Boundary terms in a cluster bound for the attractive Hubbard model on a chain with four-rings, hexagons and five sites per cell at n = 1

Spin-½ electrons move on an infinite one-dimensional lattice with sites A, B, C, D and E in each cell. Each cell's bonds, with the far end's cell offset in brackets, are of three types:
  α: A–B, C–E, C–B(1), E–A(1)
  β: A–C
  γ: A–D, D–C(1)
Coordination numbers are 4 for A and C, and 2 for B, D and E.

  H = −Σ_bonds t T_ij + Σ_sites (U/2) q_i²,

with T_ij = Σ_σ (c†_iσ c_jσ + h.c.) and q_i = n_i − 1. Here t = 1 and U = −4. There is n = 1 electron per site, and e is the ground-state energy per site.

Take the cluster C0 E0 A1 B1 C1 D1, with sites numbered 1 to 6 in that order. Sites are named by position, so B1 is site B of cell 1. Which equalities between the means of equivalent operators raise its lower bound on e most, once the weights of H's own terms are optimized?

Bounds are rounded outwards (lower ones down, upper ones up). Gaps and percentages come from the printed numbers.

Averaging a ground state over the lattice's symmetries keeps its energy and gives equivalent terms equal means. The equivalent sites are A ~ C and B ~ E. So if a cluster operator h has the same total coefficient, for each type of term, as one cell of H, then 5e = ⟨h⟩, which is at least the lowest level λ of h over all sectors of particle number and Sᶻ. Particle–hole symmetry makes a chemical potential unnecessary. A cluster's means refer to the lowest state of h, or to a mixture if there are several. The cluster has the bonds α 12 14 23 34, β 35, γ 36. Equal weights give
  h = −(T_12 + T_14 + T_23 + T_34 + T_35) − 2 T_36 − (4/3)(q_1² + q_3² + q_5²) − 2(q_2² + q_4² + q_6²),
and e ≥ −2.9604. The largest sector has 400 states. Some of the means that should agree are (uncertified)
  q_1² 0.757, q_3² 0.641, q_5² 0.919;
  T_12 1.065, T_23 0.457.
The optimized weights round to
  h = −0.85(T_12 + T_14)/2 − 3.15(T_23 + T_34)/2 − T_35 − 2 T_36 − 0.08 q_1² − 4.06 q_3² + 0.14 q_5² − 4(q_2² + q_4²)/2 − 2 q_6².
With 0, 1, 2, … electrons the lowest levels are about −10.00, −10.83, −13.59, −13.73, −13.970, −13.970, −13.970, −13.970, −13.970, −13.73, −13.59, −10.83, −10.00. The proved minimum gives e ≥ −13.9704/5 ≥ −2.7941. A separate certificate, not shown, has less rounded coefficients, and its own minimum over all particle numbers gives −2.7940.

Upper bounds come from trial states. Uncorrelated sites, filled at random so as to minimize just the on-site terms, have energy −2. A BCS state (on-site pair amplitudes up to 0.41) gives e ≤ −2.6043. Matrix-product states of bond dimension 16, 40 and 100 give e ≤ −2.6374, −2.6670 and −2.6721. A gap is the distance from a lower bound to −2.6721, relative to the energy −2 + 2.6721 = 0.6721 gained over the uncorrelated sites.

If operators F and G are equivalent in the lattice, a multiple of F − G may be added to h, and the best one forces ⟨F⟩ = ⟨G⟩. Below, operators are averaged over the permutations generated by (2 4). We write P_ij = c†_i↑ c†_i↓ c_j↓ c_j↑ + h.c., X_ij = Σ_σ (c†_iσ c_jσ + h.c.)(n_i,−σ − ½), Y_ij = Σ_σ (c†_iσ c_jσ + h.c.)(n_i,−σ − n_j,−σ)² and R_kij = c†_k↑ c†_k↓ (c_i↓ c_j↑ + c_j↓ c_i↑) + h.c. For the five types of operator whose means disagree most, among simple ones on up to three orbitals, imposing just the most violated relation gives
  R_324 − R_124, with mean 0.170: e ≥ −2.7899;
  q_1 T_24 − q_3 T_24, with mean 0.170: e ≥ −2.7909;
  q_2 q_3 − q_1 q_2, with mean 0.147: e ≥ −2.7912;
  P_12 − P_23, with mean 0.147: e ≥ −2.7899;
  Y_12 − Y_23, with mean 0.091: e ≥ −2.7868.
Each step below makes such trials and keeps the best, reoptimizing all coefficients. An arrow is a translation, and ~ another symmetry.
step | F | G | their sites | ⟨F⟩, ⟨G⟩ before | both after | lower bound | its rise as a share of the starting gap
1 | Y_12 | Y_23 | C0 E0 ~ E0 A1 | 0.643, 0.552 | 0.577 | −2.7868 | 5.9%
2 | P_12 | P_23 | C0 E0 ~ E0 A1 | 0.310, 0.233 | 0.215 | −2.7855 | 1.1%
3 | q_2 q_3 | q_1 q_2 | E0 A1 ~ C0 E0 | −0.283, −0.419 | −0.250 | −2.7830 | 2.1%
4 | X_31 | X_13 | A1 C0 ~ C0 A1 | 0.013, 0.005 | 0.010 | −2.7830 | 0%
5 | R_324 | R_124 | A1 E0 B1 ~ C0 E0 B1 | 0.133, 0.125 | 0.147 | −2.7829 | 0.1%

Optimizing the weights of H's terms imposes 3 relations and gives −2.7940. Whole families, with S_i the spin at i and S_ij = ½ c†_i σ c_j + h.c. (σ being the Pauli matrices), add to that:
family | more relations | lower bound | share of that gap closed
+ Y_ij | 1 | −2.7868 | 5.9%
+ R_kij | 1 | −2.7899 | 3.4%
+ P_ij | 1 | −2.7899 | 3.4%
+ q_k T_ij | 1 | −2.7909 | 2.5%
+ q_i q_j | 1 | −2.7912 | 2.3%
+ q_k² S_i·S_j | 3 | −2.7920 | 1.6%
+ X_ij | 1 | −2.7922 | 1.5%
+ q_i² q_j² | 1 | −2.7924 | 1.3%
+ q_k² T_ij | 2 | −2.7930 | 0.8%
+ the families on up to two orbitals together | 6 | −2.7829 | 9.1%
+ the families on up to three orbitals together | 14 | −2.7828 | 9.2%
The first eight families' largest mismatches at the optimized weights are Y_12 0.643 against Y_23 0.552; R_324 0.161 against R_124 −0.009; P_12 0.365 against P_23 0.218; q_1 T_24 0.009 against q_3 T_24 −0.161; q_2 q_3 −0.218 against q_1 q_2 −0.365; q_1² S_2·S_4 −0.006 against q_3² S_2·S_4 −0.010; X_13 0.041 against X_31 −0.005; q_1² q_2² 0.620 against q_2² q_3² 0.611.
The families S_i·S_j and S_k·S_ij, with two relations in all, gain next to nothing alone and have no row. The last row took 0.4 s from a warm start, and the five chosen relations reach 99.1% of its gain over their starting point.

The gap 0.1107 of the best bound splits among the terms of H by the difference of their uncertified means:
term | coefficient per site | mean in the bound | in the best trial state | part of the gap
q_i² on A and C | −0.8 | 0.69450 | 0.71693 | −0.0179
q_i² on B and E | −0.8 | 0.83387 | 0.84644 | −0.0101
q_i² on D | −0.4 | 0.82003 | 0.80158 | 0.0074
T_ij on α bonds | −0.8 | 0.78239 | 0.73718 | 0.0362
T_ij on β bonds | −0.2 | 0.80548 | 0.75317 | 0.0105
T_ij on γ bonds | −0.4 | 1.11256 | 0.90112 | 0.0846

Result: −2.7828 ≤ e ≤ −2.6721, a gap of 16%. The lower bound comes from adding the families on up to three orbitals together, by a separate certificate that is not shown. The best mean-field energy found, −2.6043, is too high by 0.0678 to 0.1785.